Finite-size gap criteria for a qutrit chain with a matrix-product ground state

On an infinite chain with the states |0⟩, |1⟩, |2⟩, Ω has amplitudes ⋯A(s₁)A(s₂)⋯, where
A(0) = [[0,2], [0,−1]]
A(1) = [[0,1], [0,0]]
A(2) = [[0,1], [1,2]]
In H = Σhᵢ, each h projects 2 adjacent sites on the kernel of their density matrix in Ω. Bound the bulk gap Δ.

All bounds are rounded outwards (lower ones down, upper ones up). The percentage width comes from the printed bounds, as does the percentage after “at least”, which is rounded down.

The entries of A(s₁)A(s₂) give the 2-site states that occur in Ω:
(1,1): 2|02⟩ + |12⟩ + |22⟩
(1,2): −2|00⟩ + 4|02⟩ − |10⟩ + 2|12⟩ − |20⟩ + 2|22⟩
(2,1): −|02⟩ + 2|22⟩
(2,2): |00⟩ − 2|02⟩ + |21⟩ + 5|22⟩
They span 4 of 9 dimensions. Products of length 2 span all 2×2 matrices and 3 sites have exactly 4 zero-energy states. So on any longer stretch those differ only by their end indices, and Ω is the infinite chain's only one. The range of h is the orthogonal complement, spanned by these orthogonal vectors (squared norms in brackets):
φ₁ = |01⟩ (1)
φ₂ = |11⟩ (1)
φ₃ = |10⟩ − |20⟩ (2); φ₄ = |00⟩ − |10⟩ − |20⟩ − |21⟩ (4); φ₅ = |00⟩ − 8|02⟩ − |10⟩ + 20|12⟩ − |20⟩ + 3|21⟩ − 4|22⟩ (492)

H² is H plus anticommutators, and only those of overlapping terms can be negative. Projectors obey {h₁,h₂} ≥ −c(h₁ + h₂), where c² is the largest eigenvalue x < 1 of h₁h₂. Its distinct blocks with such an x above 0:
On the 25 states connected to |000⟩ h₁ and h₂ have ranks 13 and 13; x = 0.85377
So c ≤ 0.924: H² ≥ (1 − 2c)H has coefficient −0.848 and fails.

Finite-size criteria. Let εₘ be the least nonzero level of m consecutive terms. Here ε₅ ≥ 0.0752, so for weights wⱼ the translates of (Σwⱼhⱼ)² sum to at least ε₅(Σwⱼ)²H/5, by Cauchy–Schwarz. That sum counts the products of terms n apart with weight qₙ = Σwⱼwⱼ₊ₙ. Compared with q₁H², it lacks only products of commuting terms, which are ≥ 0, and h² = h bounds its excess.
Knabe's flat weights: w = (1, 1, 1, 1, 1), q = (5, 4, 3, 2, 1), so 4H² + H ≥ (5²/5)·0.0752H, which is empty unless ε₅ > 1/5.
Gosset and Mozgunov's j(m + 1 − j): w = (5, 8, 9, 8, 5), q = (259, 224, 154, 80, 25), so 224H² + 35H ≥ (35²/5)·0.0752H, which is empty unless ε₅ > 1/7.

The transfer map E(X) = ΣA(s)XA(s)ᵀ is [[0,0,0,6], [0,0,1,0], [0,1,0,0], [1,2,2,5]] on X₁₁,X₁₂,X₂₁,X₂₂. From (x + 1)²(x − 1)(x − 6) = 0 its top eigenvalue is λ = 6, with left eigenvector L = [[5,12], [12,30]] and right R = diag(1, 1). The next in modulus is 1, so the correlation length is 0.558.

Upper bound. Superpose, with phases zˣ = e^(ikx), the states in which site x has B in place of A, where B(0) = e₂₁ + e₂₂, B(1) = 0, B(2) = 3e₂₁ in matrix units eᵢⱼ. A term of H feels only the copies with B under it, and each φ with N ≠ 0 contributes:
φ | N = ⟨φ|BA + zAB⟩ | tr(N†LNR)/‖φ‖²
φ₁ | e₂₂ | 30
φ₃ | −2ze₂₁ + (−6−2z)e₂₂ | 660 + 360 cos k
φ₄ | −3ze₂₁ + (−8−3z)e₂₂ | 615 + 360 cos k
φ₅ | (−8−3z)e₂₁ + (−32−3z)e₂₂ | 2765/41 + (600/41) cos k
The sum 56270/41 + (30120/41) cos k, over λ²tr(LR) = 1260, is the energy per site: 2615/5166 at k = π. Less their component 2/5 along Ω, copies 0,1,2,3 sites apart overlap by 247/175, 86/525, −89/3150, 43/9450, and the Fourier sum of all overlaps is the squared norm per site, 249/245. So Δ ≤ 0.499. The single mode Σₓe^(ikx)(Oₓ − ⟨O⟩)Ω with O = |2⟩⟨1| and k = π gives 0.637. Optimizing B on 1, 2, 3, 4, 5 sites (8, 24, 72, 216, 648 parameters, 2 s) gives Δ ≤ 0.454, 0.426, 0.418, 0.415, 0.415 at k = π.

The lower bounds from each length follow, but no length makes a finite-size criterion positive. A semidefinite program also finds a γ for which H² − γH splits into positive m-term pieces and positive distant products, so Δ ≥ γ.
m | largest matrix | εₘ ≥ | unknowns in the program | γ | seconds
2 | 25 | 0.0760 | 8 | 0.0137 | 0.03
3 | 79 | 0.0760 | 233 | 0.166 | 0.2
4 | 241 | 0.0741 | 2852 | 0.253 | 10
5 | 727 | 0.0752 | – | not run | 0.6

So 0.253 ≤ Δ ≤ 0.415, a width of 39% of the upper bound. The level ε₅ ≤ 0.0753, with 49, 50, 1, <1, ≈0% of its energy on successive terms, lies at least 70% below Δ: the ends put it inside the bulk gap.

Multiplying A(2) by t and rebuilding h gives these brackets, from γ on 3 terms and B on 4 sites:
t | correlation length | Δ
1/3 | 1.10 | 0.181 to 0.185
1/2 | 1.18 | 0.134 to 0.159
1 | 0.558 | 0.166 to 0.415
2 | 0.565 | 0.0585 to 0.162
3 | 0.566 | 0 to 0.0655